The hyperfine ground state of a colour centre with 22 nuclei

A spin 1/2, S₁, has H = Σ A S₁·I (model values, MHz) with 1 × ¹⁵N (I = 1/2, A = 60), 6 × ¹³C (I = 1/2, A = 50), 6 × ¹³C (I = 1/2, A = 30), 6 × ¹³C (I = 1/2, A = 4) and 3 × ¹³C (I = 1/2, A = −5). Bound the lowest energy E₀.

Bounds are rounded outwards (lower ones down, upper ones up), term by term in the sums for δ. Errors come from the printed bounds.

E₀ is at least the sum of the minima of H's parts, and for spins a ≤ b a dot product lies between −a(b+1) and ab. Nucleus by nucleus, E₀ ≥ −60×(1/2)×(1/2 + 1) − 6×50×(1/2)×(1/2 + 1) − 6×30×(1/2)×(1/2 + 1) − 6×4×(1/2)×(1/2 + 1) − 3×5×(1/2)×(1/2) = −426.75.

Call the groups' total spins S₂ to S₆. A star of bonds has no sign problem, so by Perron–Frobenius the ground state has each at its largest size, K = 1/2 for S₂, 6×1/2 = 3 for S₃, 6×1/2 = 3 for S₄, 6×1/2 = 3 for S₅ and 3×1/2 = 3/2 for S₆. Lieb–Mattis gives its total spin, S = |1/2 + 3 + 3 + 3 − 3/2 − 1/2| = 15/2. The collinear state gives E₀ ≤ −(1/2)×(60×1/2 + 50×3 + 30×3 + 4×3 + 5×3/2) = −144.75, and group by group E₀ ≥ −60×(1/2)×(1/2 + 1) − 50×(1/2)×(3 + 1) − 30×(1/2)×(3 + 1) − 4×(1/2)×(3 + 1) − 5×(1/2)×(3/2) = −216.75.

Slice the couplings into nested layers, each with one coupling to a sum of spins S(…):
  10 S₁·S₂ ≥ −10×(1/2)×(1/2 + 1) = −7.5
  20 S₁·S(2,3) ≥ −20×(1/2)×(7/2 + 1) = −45
  26 S₁·S(2,3,4) ≥ −26×(1/2)×(13/2 + 1) = −97.5
  4 S₁·S(2,3,4,5) ≥ −4×(1/2)×(19/2 + 1) = −21
  −5 S₁·S₆ ≥ −5×(1/2)×(3/2) = −3.75
So E₀ ≥ −174.75.

The negative couplings give at least −3.75, and the positive ones can be treated better. For spin 1/2 and A > 0 the ground state has every group up and the central spin down, mixed with single flip-flops. Its energy is −ΣAK/2 − δ, where the secular equation reads δ = Σ A²K/(2ΣAK + 2δ − A). Here 2ΣAK = 564 and A²K = 60²×1/2 = 1800, 50²×3 = 7500, 30²×3 = 2700, 4²×3 = 48. The right side falls with δ, so upper and lower bounds alternate, starting from half the largest A:
  δ ≤ 30 gives δ ≥ 1800/564 + 7500/574 + 2700/594 + 48/620 ≥ 3.19 + 13.06 + 4.54 + 0.07 = 20.86
  δ ≥ 20.86 gives δ ≤ 1800/545.72 + 7500/555.72 + 2700/575.72 + 48/601.72 ≤ 3.3 + 13.5 + 4.69 + 0.08 = 21.57
  δ ≤ 21.57 gives δ ≥ 1800/547.14 + 7500/557.14 + 2700/577.14 + 48/603.14 ≥ 3.289 + 13.461 + 4.678 + 0.079 = 21.507
  δ ≥ 21.507 gives δ ≤ 1800/547.014 + 7500/557.014 + 2700/577.014 + 48/603.014 ≤ 3.291 + 13.465 + 4.68 + 0.08 = 21.516
So E₀ ≥ −3.75 − (564/4 + 21.516) = −166.266.

From above, couple spins of sizes a and b to c (a ⊗ b → c), step by step. In a coupled state Sᵢ acts as gᵢS(X) (projection theorem), with g = 1 at first. Joining X to Y adds the energy G times the product S(X)·S(Y), where G = Σ A gᵢgⱼ over the bonds between them:
  Align S(2,3,4) to 13/2: g = 1/13 for spin 1/2 and 6/13 for spin 3.
  S₁ with S(2,3,4), 1/2 ⊗ 13/2 → 6: product (42 − 0.75 − 48.75)/2 = −3.75, G = 60×(1/13) + 50×(6/13) + 30×(6/13) = 540/13, energy −2025/13; g scales by (0.75 − 3.75)/42 = −1/14 and 15/14.
  S(1,2,3,4) with S₅, 6 ⊗ 3 → 9: product (90 − 42 − 12)/2 = 18, G = 4×(−1/14) = −2/7, energy −36/7; g scales by (42 + 18)/90 = 2/3 and 1/3.
  S(1…5) with S₆, 9 ⊗ 3/2 → 15/2: product (63.75 − 90 − 3.75)/2 = −15, G = −5×(−1/21) = 5/21, energy −25/7.
So E₀ ≤ −2025/13 − 36/7 − 25/7 = −14968/91, with S = 15/2.

Diagonalizing 84 states certifies −166.16 ≤ E₀ ≤ −166.15 MHz. Measured from the upper end, and relative to the 21.4 that it gains below the collinear state, the errors are 1218% for nuclei, 236% for groups, 40% for layers, 0.54% for δ and 7.8% for the coupled state. At total Sᶻ = 15/2, ⟨Sᶻ⟩ ≈ −0.418 for S₁, 0.475 for S₂, 2.870 for S₃, 2.906 for S₄, 2.977 for S₅ and −1.310 for S₆.